Extinction rate of a population with splitting and hopping

Each site of an infinite chain is empty (0) or holds a particle (1). Strings of adjacent sites change as follows:
1 → 0 at rate 1
010 → 101 at rate 0.25
10 → 01 and 01 → 10 at rate 0.5 each
Bound the gap α above the empty state: the supremum of the rates at which the mean particle number decays exponentially from every finite start.

Bounds are rounded outwards (lower ones down, upper ones up). Percentages come from the printed bounds.

Let [w] count the occurrences of a pattern w, with * for any site, and let a prime denote the expected rate of change. Empty sites can be eliminated, as in [10] = [1] − [11]. Then
[1]′ = −0.75[1] − 0.5[11] + 0.25[111]
[11]′ = −3[11] + 1.5[1*1] − 0.5[111] − 0.25[1*11] − 0.25[11*1] + 0.5[1111]
[1*1]′ = 0.25[1] + 0.5[11] − 4.5[1*1] + 0.75[111] + 1.5[1**1] − 0.5[1111] − 0.25[1**11] + 0.25[1*111] − 0.25[11**1] + 0.25[111*1]
[111]′ = −4[111] + 0.75[1*11] + 0.75[11*1] − 0.5[1111] − 0.5[11*11] + 0.5[11111]

Lower bounds. These equations need not close. It is enough to find a combination F, at least a multiple of the particle number, with F′ ≤ −γF in every finite configuration; then α ≥ γ.
- F = [1] has F′ = −0.75[1] − 0.5[11] + 0.25[111]. On the configurations 1, 11, 101, 111, 1001, 1011, 1101, 1111, −F′/F is 0.75, 1.00, 0.75, 1.00, 0.75, 0.92, 0.92, 1.00. In general −F′ − 0.75F = 0.25[11] + 0.25[011] ≥ 0, so α ≥ 0.75.
- F = 20[1] − 5[11] − 2[1*1] + 2[111] = 15[1] + 3[01] + 2[001] has F′ = −15.5[1] + 4[11] + 1.5[1*1] − 2[111] − 3[1**1] + 2.75[1*11] + 2.75[11*1] − 2.5[1111] + 0.5[1**11] − 0.5[1*111] + 0.5[11**1] − [11*11] − 0.5[111*1] + [11111]. On the configurations 1, 11, 101, 111, 1001, 1011, 1101, 1111, −F′/F is 0.78, 0.77, 0.78, 0.78, 0.85, 0.78, 0.78, 0.78. In general −F′ − 0.77F = 0.025[1] + 0.115[101] + 0.425[111] + 0.075[0010] + 2[1001] + 0.175[1011] + 0.25[1101] + 0.5[01001] + 0.5[10010] ≥ 0, so α ≥ 0.77.

Upper bounds. Ending the process once its particles span more than 3 sites only speeds the decay. The shapes 1, 11, 101, 111 then have the generator G = [[−1.25,0,0.25,0], [2,−3,1,0], [2,1,−4.5,0], [0,2,1,−4]]. The vector f = (4, 6, 4, 5) has −Gf = (4, 6, 4, 4) ≤ 1.00f, so α ≤ 1.00. Widths 2, 4, 6, 9, 12 with f optimized give 1.25, 0.888, 0.808, 0.7835, 0.78040 (the last in 3 s).

An F with F′ ≥ −γF likewise gives α ≤ γ. Linear programs over the patterns up to each length, verified in integers, give:
length | α ≥ | α ≤ | seconds
1 | 0.750 | 1.00 | 0.1
2 | 0.750 | 0.935 | 0.1
3 | 0.7748 | 0.851 | 0.2
4 | 0.7788 | 0.815 | 0.2
5 | 0.77971 | 0.797 | 0.3
6 | 0.77989 | 0.7883 | 0.6
8 | 0.77995 | 0.7820 | 15

So 0.77995 ≤ α ≤ 0.78040, a width of 0.058% of the upper bound. Counts of single sites reach 96% of the upper bound.